Lower bounds from spin-reflection positivity for p-xylylene in the Pariser–Parr–Pople model

The molecule is C₈H₈, with the SMILES C=C1C=CC(=C)C=C1. Its eight carbons, numbered in that order, have one π orbital each, and the eight bonds are 1–2–3–4–5–6, 7–8, 2–8 and 5–7. The Hamiltonian is H = −t Σ hᵢⱼ + U Σ nᵢ↑nᵢ↓ + Σ Vᵢⱼ(nᵢ − 1)(nⱼ − 1), where hᵢⱼ = Σσ (c†ᵢσ cⱼσ + h.c.) hops along a bond. Here t = 2.4 eV and U = 11.26 eV. The geometry is idealized as flat, with bonds of 1.4 Å, regular rings and radial bonds from the rings. The last sum has each pair of atoms once. At r Å apart, Vᵢⱼ is Ohno's form U/√(1 + (Ur/14.4)²) rounded to 0.01 eV, which at the shortest distances gives 7.59 eV at 1.40 Å, 5.25 eV at 2.425 Å and 4.68 eV at 2.80 Å.

E(M) is the lowest energy of this finite lattice model with eight π electrons and Sᶻ = M, that is, with total spin at least M. We certify these energies and the spin gap.

Bounds are rounded outwards (lower ones down, upper ones up), unless marked ≈. Differences and percentages come from the printed numbers, and errors marked < are rounded up.

Atoms 1, 3, 5 and 8 form one sublattice, against four in the other, and we start from half the difference, M = 0. Exchange particles and holes for the down spins, with a sign on one sublattice. A state becomes a 70×70 matrix W, indexed by the occupations a of four up electrons and b of four down holes. H acts as L(W) = TW + WT + D∘W, where T is the spinless hopping, ∘ multiplies entries, and D(a, b) = ½Σᵢⱼ Vᵢⱼ(aᵢ − bᵢ)(aⱼ − bⱼ) with Vᵢᵢ = 11.26 eV. Moving one electron from atom 1 to 2 costs D = 11.26 − 7.59 = 3.67 eV. The matrix V has no eigenvalue below 1.78 eV, so the cross term −a·Vb is minus a Gram matrix.

Replacing a Hermitian W by |W| can't raise that term and changes no other, so some lowest state has W₀ ⪰ 0 (Lieb). If W ≻ 0 and L(W) ⪰ eW, then E(0) tr(W₀W) = tr(W₀L(W)) ≥ e tr(W₀W). This matrix form of Barta's bound needs only 70×70 factorizations for 4,900 amplitudes. The Hückel levels are ±5.208, ±3.555, ±2.400 and ±0.747 eV. W = 1 has L(W) = 2T, so the lowest four give e ≈ 2×(−11.910) = −23.820 eV. The best determinant found gives −15.77997 eV and a converged Lanczos vector −16.93708 eV. Errors below are measured from the latter, as shares of the correlation energy between the two, 1.15711 eV.

The matrix exp(−βT) is a projected spin-density-wave state, and multiplying its entries by exp(−gD), a Jastrow factor, keeps it positive (β and g are in 1/eV). With tr W² = 1 and δ = 10⁻⁷ added to the diagonal, the largest e and the Rayleigh quotient bracket E(0) (a dash is below −100):

β | g = 0 | g = 0.02 | g = 0.05 | g = 0.07 | g = 0.1
0.3 | [−23.4, −15.6] | [−18.7, −15.4] | [−18.4, −14.9] | [−18.5, −14.6] | [−18.9, −13.9]
0.5 | [–, −16.30] | [−54, −16.49] | [−19.3, −16.55] | [−17.56, −16.46] | [−18.0, −16.15]
0.7 | [–, −16.12] | [−93, −16.48] | [−29, −16.77] | [−19.1, −16.82] | [−17.94, −16.71]
1.5 | [–, −15.4] | [–, −15.96] | [−54, −16.50] | [−40, −16.70] | [−32, −16.80]
3 | [–, −15.0] | [–, −15.6] | [−84, −16.29] | [−87, −16.53] | [−93, −16.68]
10 | [–, −15.0] | [–, −15.6] | [–, −16.26] | [–, −16.51] | [–, −16.66]

The best lower bound here, at β = 0.5 and g = 0.07, errs by 54%, and the best upper bound, at β = 0.7 and g = 0.07, by 10%. Lanczos vectors grown from W = 1 needn't be positive, so δ is tuned for their lower bounds.

steps | least eigenvalue of W | δ | E(0) ≥ | error | E(0) ≤ | error
4 | −0.04 | 0.1 | −18.95 | 174% | −15.014 | 166%
8 | −0.005 | 0.1 | −17.77 | 72% | −16.885 | 4.5%
12 | −3×10⁻⁴ | 0.03 | −17.41 | 41% | −16.9345 | 0.22%
16 | 10⁻⁴ | 0.001 | −17.10 | 14% | −16.93700 | 0.0069%
24 | 2×10⁻⁴ | 3×10⁻⁵ | −16.93756 | 0.041% | −16.93708 | <0.0009%

After 51 Lanczos steps, W's eigenvalues begin 0.892, 0.368, 0.131, 0.121 and 0.120. With δ = 10⁻⁷ it proves −16.93710 ≤ E(0) ≤ −16.93708 eV, in 0.04 s. Other sectors go the same way.

M | size of W | free electrons | E(M) ≥ | E(M) ≤ | E(M) − E(M − 1)
0 | 70 | −23.820 | −16.9371 | −16.9370 | –
1 | 56 | −22.326 | −16.0647 | −16.0646 | [0.8723, 0.8725]
2 | 28 | −17.526 | −12.5529 | −12.5528 | [3.5117, 3.5119]
3 | 8 | −10.416 | −6.9463 | −6.9462 | [5.6065, 5.6067]
4 | 1 | 0.000 | 0.0000 | 0.0000 | [6.9462, 6.9463]

So the ground state is a singlet, and the lowest state of higher spin is 0.8723 to 0.8725 eV above it, against 1.494 eV for free electrons.